Is there a gap in a weighted Fredkin chain?

Each site of an infinite chain has the states |u⟩, |d⟩, and H = Σhᵢ, where hᵢ acts on 3 consecutive sites as P₁ + 2P₂ + P₃, with orthogonal projectors on
P₁: |udu⟩ − 2|uud⟩
P₂: |dud⟩ − 4|udd⟩
P₃: the span of |duu⟩, |ddu⟩
Bound Δ, the infimum of the positive spectrum over all finite defects and domain walls between zero-energy states.

All bounds are rounded outwards (lower ones down, upper ones up). The percentage width comes from the printed bounds, as does the percentage after “at least”, which is rounded down.

The moves conserve the count N(d). Up to period 3, the repeating patterns on which no term acts are u and d.

Upper bounds. H maps a finite defect in such patterns only to other shapes and positions of it, and any positive level among these is at least Δ (z is the Bloch phase per step, tried at ±1). A search of hundreds of defects for low levels gave these examples:
- …ddd u ddd… only hops, in steps of 1. On it 17H = 51 − 8z − 8z⁻¹. At z = 1 this is 35/17.
- …ddd uuu… cannot move. On it H = 2.
- …uuu d uuu… only hops, in steps of 1. On it 5H = 10 − 2z − 2z⁻¹. At z = 1 this is 6/5.

On 4 sites, h₁+h₂ splits the strings on which it acts into connected classes:
uuud uudu uduu: [[4,−2,0], [−2,5,−2], [0,−2,6]]/5, eigenvalues 2/5, 1, 8/5
uudd udud: [[228,−74], [−74,27]]/85, characteristic polynomial 85x² − 255x + 8, eigenvalues 0.0317, 2.97
uddu duud dudu: [[245,0,−40], [0,153,−34], [−40,−34,27]]/85, characteristic polynomial 85x³ − 425x² + 535x − 67, eigenvalues 0.140, 1.89, 2.97
uddd dudd ddud: [[32,−8,0], [−8,34,−8], [0,−8,19]]/17, characteristic polynomial 289x³ − 1445x² + 2214x − 1024, eigenvalues 0.873, 1.62, 2.51
duuu (and 1 more with this spectrum): 1
dduu: 2

On 5 sites, h₁+h₂+h₃ has these lowest classes:
uuuud uuudu uuduu uduuu: [[4,−2,0,0], [−2,5,−2,0], [0,−2,10,−2], [0,0,−2,6]]/5, characteristic polynomial (x − 1)(25x³ − 100x² + 112x − 32), eigenvalues 0.439, 1, 1.28, 2.28
uuudd uudud uuddu uduud ududu: [[228,−74,0,0,0], [−74,95,0,−34,0], [0,0,313,0,−74], [0,−34,0,170,−34], [0,0,−74,−34,44]]/85, eigenvalues 0.197, 0.653, 2.14, 3.10, …
uuddd ududd uddud duudd dudud: [[228,−74,0,0,0], [−74,187,−40,0,0], [0,−40,255,0,−40], [0,0,0,313,−74], [0,0,−40,−74,37]]/85, eigenvalues 0.140, 1.45, 2.95, 3.53, …
udduu duuud duudu duduu: [[330,0,0,−40], [0,153,−34,0], [0,−34,170,−34], [−40,0,−34,112]]/85, characteristic polynomial 425x⁴ − 3825x³ + 11872x² − 15120x + 6680, eigenvalues 1.03, 1.60, 2.40, 3.97
udddd duddd ddudd dddud: [[32,−8,0,0], [−8,34,−8,0], [0,−8,51,−8], [0,0,−8,19]]/17, characteristic polynomial 289x⁴ − 2312x³ + 6485x² − 7538x + 3072, eigenvalues 0.989, 1.42, 2.29, 3.30
duuuu (and 1 more with this spectrum): 1

A short certificate, checked exactly, is M = 0.35{h₁,h₂} + 0.32{h₂,h₃} + 0.33{h₃,h₄} + 0.05{h₁,h₃} + 0.95{h₂,h₄} + {h₁,h₄} + ΣᵢΣ_P aᵢ(P) g(P) Pᵢ ≥ 0, where h = Σg(P) P:
projector | g | a₁, a₂, a₃, a₄ | g − Σa
P₁ | 1 | 0.04, 0.3, 0.2, 0.14 | 0.32
P₂ | 2 | 0.6, 0.22, 0.25, 0.61 | 0.32
P₃ | 1 | 0.01, 0, 0.65, 0.02 | 0.32
The anticommutators have total weight 1 at each distance up to 3, as in H², and farther terms commute and have products ≥ 0. So the translates of M add up to at most H² − 0.32H, and Δ ≥ 0.32.

Lower bounds. Let εₘ be the least nonzero level of m consecutive terms with open ends. Terms more than 2 apart commute, so their products are ≥ 0, and ‖h‖ ≤ 2. Squaring the block and adding its translates, as Knabe did, then gives Δ ≥ (mεₘ − 2² × 2)/(m − 2), which no length below makes positive. More flexibly, a semidefinite program makes Σᵢⱼhᵢhⱼ/(m − |i − j|) − γΣhᵢ/m + Y⊗1 − 1⊗Y ≥ 0 on the block, where Y acts on the excited states of m − 1 terms, within each class of strings that they connect. Over all translates Y cancels and only distant products are missing, so H² ≥ γH and Δ ≥ γ.
m | largest matrix | εₘ ≥ | in the class of | unknowns in Y | γ | seconds
3 | 5 | 0.1403 | uuddd | 24 | fails (≈ −0.086) | 0.03
4 | 9 | 0.2006 | uuuddd | 74 | 0.471 | 0.1
5 | 14 | 0.2852 | uuudddd | 230 | 0.658 | 0.2
6 | 28 | 0.3472 | uuuudddd | 762 | 0.763 | 0.5
7 | 48 | 0.4303 | uuuuddddd | 2576 | 0.952 | 6
8 | 90 | 0.4422 | uuuuuuuuud | – | not run | 0.1
9 | 165 | 0.4422 | uuuuuuuuuud | – | not run | 0.2

What mattered at m = 6. Each version of that inequality is limited by a worst block state (uncertified), whose products at distance 0, 1, … add up to about the best γ, in units of its energy. With Y = 0 it has 13, 9, 38, 17, 23, ≈0% of its energy on successive terms, whereas Y forces equal shares.
version | % of its energy in the leading parts of h | products by distance | γ
Y = 0 | P₃: 51, P₁: 47, P₂: 2 | 1.021, −0.410, −0.787, 0.374, 0.051, 0.0001 | 0.249
no products beyond distance 2 | P₃: 56, P₁: 42, P₂: 2 | 1.017, −0.458, −0.644 | none
full | P₃: 51, P₁: 46, P₂: 3 | 1.032, −0.411, −0.674, 0.554, 0.162, 0.100 | 0.763

So 0.952 ≤ Δ ≤ 6/5, a width of 21% of the upper bound. The level ε₉ ≤ 0.4423, with ≈0, ≈0, ≈0, ≈0, ≈0, <1, 5, 58, 37% of its energy on successive terms, lies at least 53% below Δ: the ends put it inside the bulk gap.